How low can the lattice energy of rigid-ion ThOTe be, over all crystal structures?

Ions are modelled as classical hard spheres with central point charges: Th⁴⁺ of radius 1.05 Å, O²⁻ of radius 1.4 Å and Te²⁻ of radius 2.2 Å. Two ions that don't overlap have the energy Z_i Z_j/r, with r in Å, so the unit is e²/(4πε₀ Å), about 14.4 eV. The radii only define a model, which needn't reproduce a real compound. Bound E₀, the infimum of the Ewald energy per formula unit over all periodic arrangements with the composition ThOTe, at any density and with any cell.

Bounds are rounded outwards (lower ones down, upper ones up), and the separate crystals' energies up. Gaps come from the printed bounds, as does the final percentage saved, which is rounded up.

Onsager spreads each charge over its ion's surface. By Newton's theorem no pair energy changes, and the total with the self-energies Z²/(2R) is a nonnegative field energy. So E₀ ≥ −(16/1.05 + 4/1.4 + 4/2.2)/2 ≈ −(15.2381 + 2.8571 + 1.8182)/2 ≥ −9.96. Shells of like sign may overlap, since that only lowers their repulsion. So the cations' shells can grow by δ if the anions' shrink by δ. The best δ solves 16/(1.05 + δ)² = 4/(1.4 − δ)² + 4/(2.2 − δ)², and δ = 0.52 gives E₀ ≥ −(16/1.57 + 4/0.88 + 4/1.68)/2 ≈ −(10.1911 + 4.5455 + 2.381)/2 ≥ −8.56.

The contact distances are Th–Th 2.1, Th–O 2.45, Th–Te 3.25, O–O 2.8, O–Te 3.6, Te–Te 4.4, and the radius ratios are 0.75 and 0.48. Each structure type (or its antitype) below has its free parameters tuned within a range and is shrunk until ions touch. Only the nearest shells are listed.
type | O around Th | Te around Th | touching, to 0.5% | volume (Å³) | E, at most
PbFCl (c/a = 2) | 4 at 2.52, 8 at 5.07 | 4 at 3.51, 1 at 4.07 | O–Te, Te–Te | 85.5 | −6.756
half-Heusler | 4 at 3.25, 12 at 6.22 | 4 at 3.25, 12 at 6.22 | Th–Te | 106 | −6.201
The first is P4/nmm (origin choice 1) with a = 4.403 and c/a = 2.003, Th at (0, 1/2, 0.138), O at (0, 0, 0), Te at (0, 1/2, 0.677). Separate crystals, (1/2) ThO₂ (fluorite type, −8.226 each) + (1/2) ThTe₂ (rutile type, −5.890 each), give −7.058, which is lower.
The PbFCl type lies 1.804 above the better smearing bound. No shells overlap in it, so all of that is field energy.

More generally, replace each pair energy by a smooth h_ij(r) that is no larger beyond contact. If the matrix of Fourier transforms ĥ_ij(k) is positive semidefinite, the sum of h over all pairs and self-pairs is a sum of squares over k, so E₀ ≥ −[h_ThTh(0) + h_OO(0) + h_TeTe(0)]/2. A semidefinite program takes h_ij as a Gaussian-smoothed pair energy plus a polynomial in r² times a Gaussian, and interval arithmetic verifies it. Its dual is the relaxed optimum, a set of neighbour shells (uncertified, and counted only above 0.02 neighbours) that no crystal need have. Gaps are relative to the best lattice energy found.
method | O touching Th | Te touching Th | h_ThTh(0), h_OO(0), h_TeTe(0) | lower bound | gap | seconds (per Gaussian width)
ionic radii | – | – | 15.238, 2.857, 1.818 | −9.96 | 41% | –
shifted radii | – | – | 10.191, 4.545, 2.381 | −8.56 | 21% | –
degree 3 | 6.05 | 4.68 | 8.444, 4.668, 2.455 | −7.784 | 10% | 0.8
degree 7 | 5.13 | 3.57 | 8.0672, 4.5828, 2.3842 | −7.518 | 6.5% | 1.5
degree 15 | 5.03 | 3.41 | 8.0283, 4.5762, 2.3685 | −7.487 | 6.1% | 2.2
degree 23 | 5.03 | 3.41 | 8.028, 4.576, 2.368 | −7.486 | 6.1% | 3.2
So −7.486 ≤ E₀ ≤ −7.058.

nearest shells | relaxed optimum | PbFCl type
Th around Th | 12.7 at 4.25, 17.5 at 6.75 | 4 at 3.95, 4 at 4.40
O around Th | 5.03 at 2.45, 8.69 at 4.28 | 4 at 2.52, 8 at 5.07
Te around Th | 3.41 at 3.25, 3.77 at 5.17 | 4 at 3.51, 1 at 4.07
O around O | 7.89 at 2.80, 12.6 at 4.42 | 4 at 3.11, 4 at 4.40
Te around O | 6.07 at 3.60, 5.12 at 5.30 | 4 at 3.60, 8 at 5.69
Te around Te | 10.3 at 6.18, 3.95 at 8.55 | 8 at 4.40–4.41, 4 at 6.23
Without the hard cores between like charges, the bound falls to −7.701, and the optimum has O–O pairs at 2.35 and O–Te pairs at 3.36.

So forming ThOTe from the separate crystals above can save at most 6.1% of their lattice energy.